Ising model on the hexagonal diamond lattice, with J₁, J₁′, J₂, Y and h

The infinite hexagonal diamond lattice has sites (1,0,−1), (0,0,0), (0,0,3), (1,0,4), repeated with periods (1,1,0), (−1,2,0) and (0,0,8), with metric R² = 8x² + 8xy + 8y² + z². Each site has a spin σ = ±1, and H = Σ J σᵢσⱼ + Σ Y σᵢσⱼσₖσₗ − Σ h σᵢ, counting each pair once, with couplings labelled by symmetry class. Y acts on every image of the tetrahedron (0,−1,−1), (1,0,−1), (0,0,0), (0,0,3) (3 per site).

class | R² | example | pairs per site
1 | 9 | (1,0,−1) to (0,0,0), Δz = ±1 | 3/2
1′ | 9 | (0,0,0) to (0,0,3), Δz = ±3 | 1/2
2 | 24 | (0,0,0) to (1,1,0), Δz = 0 | 3

Bound the ground-state energy per site, E₀, for (J₁, J₁′, J₂, Y, h) = (4, 3, 3, −1, 1), (6, 1, 6, −1, 20) and (6, 5, 2, 1, 15).

With spatial averages M = ⟨σ⟩, C = ⟨σᵢσⱼ⟩ and U = ⟨σᵢσⱼσₖσₗ⟩, the energy per site is E = (3/2)J₁C₁ + (1/2)J₁′C₁′ + 3J₂C₂ + 3YU − hM. An inequality that holds in every state of a small cluster can be averaged over all the cluster's symmetry images. That makes it a linear constraint on these moments in any configuration, periodic or not. Below, a, b, c, … are the values on a cluster's sites, in order, and brackets give the classes of their pairs. Each step adds a constraint that the last optimum violates, and minimizes E again. The steps were picked from a wider search, with the final certificate known.

For (4, 3, 3, −1, 1), E = −M + 6C₁ + (3/2)C₁′ + 9C₂ − 3U. Term by term, E ≥ −41/2 at the moments (M, C₁, C₁′, C₂, U) = (1, −1, −1, −1, 1).
On the pair a (0,0,0), b (0,0,3) [in class 1′], L₁ = ⟨(1−a)(1−b)⟩ = 1 − 2M + C₁′ ≥ 0. It was −2 at the last optimum; now linear programming gives E ≥ −39/2 at (0, −1, −1, −1, 1).
On the equilateral triangle a (2,−1,0), b (0,0,0), c (1,1,0) [all pairs in class 2], ⟨(a+b+c)²⟩ = 3 + 6C₂ ≥ 1, as the sum is odd, so L₂ = 1 + 3C₂ ≥ 0. It was −2; now E ≥ −27/2 at (0, −1, −1, −1/3, 1).
On (1,0,−1), (0,0,0), (1,1,0) [ab, ac in class 1; bc in 2], (a+b+c)² ≥ 1 gives L₃ = 1 + 2C₁ + C₂ ≥ 0. It was −4/3; now E ≥ −19/2 at (0, −1/3, −1, −1/3, 1).
On the tetrahedron a (0,−1,−1), b (1,0,−1), c (0,0,0), d (0,0,3), add these lines, whose means follow the arrows:
  cd → C₁′
  −ab → −C₂
  −abcd → −U
Over 2⁴ states the least sum is −1, so L₄ = 1 + C₁′ − C₂ − U ≥ 0. It was −2/3; now E ≥ −53/6 at (1/3, −1/3, −1/3, −1/3, 1).
On the tetrahedron a (1,0,−1), b (2,−1,0), c (0,0,0), d (1,1,0) [ab, ac, ad in 1; bc, bd, cd in 2], ⟨(a+b+c+d−1)²⟩ = 5 − 8M + 6C₁ + 6C₂ ≥ 1, so L₅ = 2 − 4M + 3C₁ + 3C₂ ≥ 0. It was −4/3; now E ≥ −17/2 at (0, −1/3, −1/3, −1/3, 1).
On the centred tetrahedron a (1,0,−4), b (1,0,−1), c (2,−1,0), d (0,0,0), e (1,1,0), add:
  −ab → −C₁′
  cd + ce + de → 3C₂
  −(abcd + abce + abde) → −3U
Over 2⁵ states the least sum is −1, so L₆ = 1 − C₁′ + 3C₂ − 3U ≥ 0. It was −8/3; now E ≥ −15/2 at (0, −1/3, −1, −1/3, 1/3).
The certificate is E + 15/2 = (7/8)L₂ + (21/8)L₃ + (1/4)L₅ + L₆ + (5/2)(1 + C₁′), in which no term is negative. From above, a search of periodic cells suggests σ = −1 only where x − y + 3z ≡ 0, 1 mod 6 (8-site cell). Per cell 8 of 12, 4 of 4 and 16 of 24 pairs are antiparallel, which matches the optimum, so E₀ = −15/2.
Relative to the ordering energy (a uniformly random configuration’s energy minus this one’s), 15/2, the gap went 173%, 160%, 80%, 27%, 18%, 13%, 0, and dropping one constraint reopens it to 23% (L₂), 47% (L₃) or 13% (L₆). Dropping just L₅ costs nothing. For general couplings the multipliers are (8J₂ + 8Y − 2J₁ − h)/8 on L₂, (6J₁ − 3h)/8 on L₃, h/4 on L₅, −Y on L₆ and (J₁′ − 2Y)/2 on (1 + C₁′). Varying h alone, the proof holds for 0 ≤ h ≤ 8.

For (6, 1, 6, −1, 20), E = −20M + 9C₁ + (1/2)C₁′ + 18C₂ − 3U. With L₁ to L₆, E ≥ −31/2 at (1, 1, 1, −1/3, −1/3).
On (0,0,0), (1,1,0) [in class 2], L₇ = ⟨(1−a)(1−b)⟩ = 1 − 2M + C₂ ≥ 0. It was −4/3; now E ≥ −73/6 at (1/3, 1/9, −1/3, −1/3, 1/9).
The certificate is E + 73/6 = (3/2)L₁ + (7/6)L₂ + 3L₅ + L₆ + (5/2)L₇. Take σ = −1 only where 8x + 3z ≡ 0, 12, 13, 17 mod 24 (12-site cell). Per cell 8 of 18, 4 of 6 and 24 of 36 pairs are antiparallel, which matches the optimum, so E₀ = −73/6.
Relative to the ordering energy, 73/6, the gap went 27%, 0, and dropping one constraint reopens it to 8.2% (L₁), 19% (L₂), 33% (L₅), 22% (L₆) or 27% (L₇). As M = 1/3 + (1/6)L₂ − (1/2)L₇, any configuration within ε of E₀ has 1/3 − (1/5)ε ≤ M ≤ 1/3 + (1/7)ε.

For (6, 5, 2, 1, 15), E = −15M + 9C₁ + (5/2)C₁′ + 6C₂ + 3U. With L₁ to L₇, E ≥ −27/2 at (1/2, −1, 0, 1, −1).
On (1,0,−1), (0,0,0) [in class 1], L₈ = ⟨(1−a)(1−b)⟩ = 1 − 2M + C₁ ≥ 0. It was −1; now E ≥ −117/10 at (1/5, −3/5, −3/5, 1/5, −1).
On the sites of L₄, add:
  d − (a + b + c) → −2M
  ac + bc → 2C₁
  ab → C₂
  abcd → U
Over 2⁴ states the least sum is −2, so L₉ = 2 − 2M + 2C₁ + C₂ + U ≥ 0. It was −2/5; now E ≥ −21/2 at (1/2, 0, 0, 0, −1).
On the sites of L₆, add:
  ab → C₁′
  cd + ce + de → 3C₂
  abcd + abce + abde → 3U
Over 2⁵ states the least sum is −1, so L₁₀ = 1 + C₁′ + 3C₂ + 3U ≥ 0. It was −2; now E ≥ −97/10 at (1/5, −3/5, −3/5, 1/5, −1/3).
On a (1,0,−1), b (2,−1,0), c (0,0,0), d (1,1,0), e (2,−1,3), f (0,0,3), g (1,1,3), k (1,0,4), add:
  −(b + c + d + e + f + g) − 2(a + k) → −10M
  2(ab + ac + ad + ek + fk + gk) → 12C₁
  be + cf + dg → 3C₁′
  bc + bd + cd + ef + eg + fg → 6C₂
Over 2⁸ states the least sum is −9, so L₁₁ = 9 − 10M + 12C₁ + 3C₁′ + 6C₂ ≥ 0. It was −4/5; now E ≥ −19/2 at (1/4, −1/2, −1/2, 1/6, −1/3).
The certificate is E + 19/2 = (3/4)L₁ + (1/2)L₅ + (9/2)L₈ + L₁₀ + (1/4)L₁₁. Take σ = −1 only at (0,2,−1), (0,5,−1), (1,6,−1), (0,0,0), (3,0,0), (4,1,0), (0,3,3), (1,4,3), (1,7,3), (1,0,4), (2,1,4), (5,1,4), with periods (1,1,8), (−1,−1,8), (6,−6,0) (32-site cell). Per cell 36 of 48, 12 of 16 and 40 of 96 pairs are antiparallel, which matches the optimum, so E₀ = −19/2.
Relative to the ordering energy, 19/2, the gap went 42%, 23%, 11%, 2.1%, 0, and dropping one constraint reopens it to 6.3% (L₁), 5.3% (L₅), 11% (L₈), 11% (L₁₀) or 2.1% (L₁₁). The simpler choice of σ = −1 only where 2x − 2y + 9z ≡ 0, 2, 3, 17 mod 18 (12-site cell) has moments (1/3, −1/3, −1/3, 1/9, −1/3), so the certificate's nonzero term is L₁₁ = 4/3, and it lies (1/4)·(4/3) = 1/3 above the lower bound.

The searches whose results were kept took 1 s.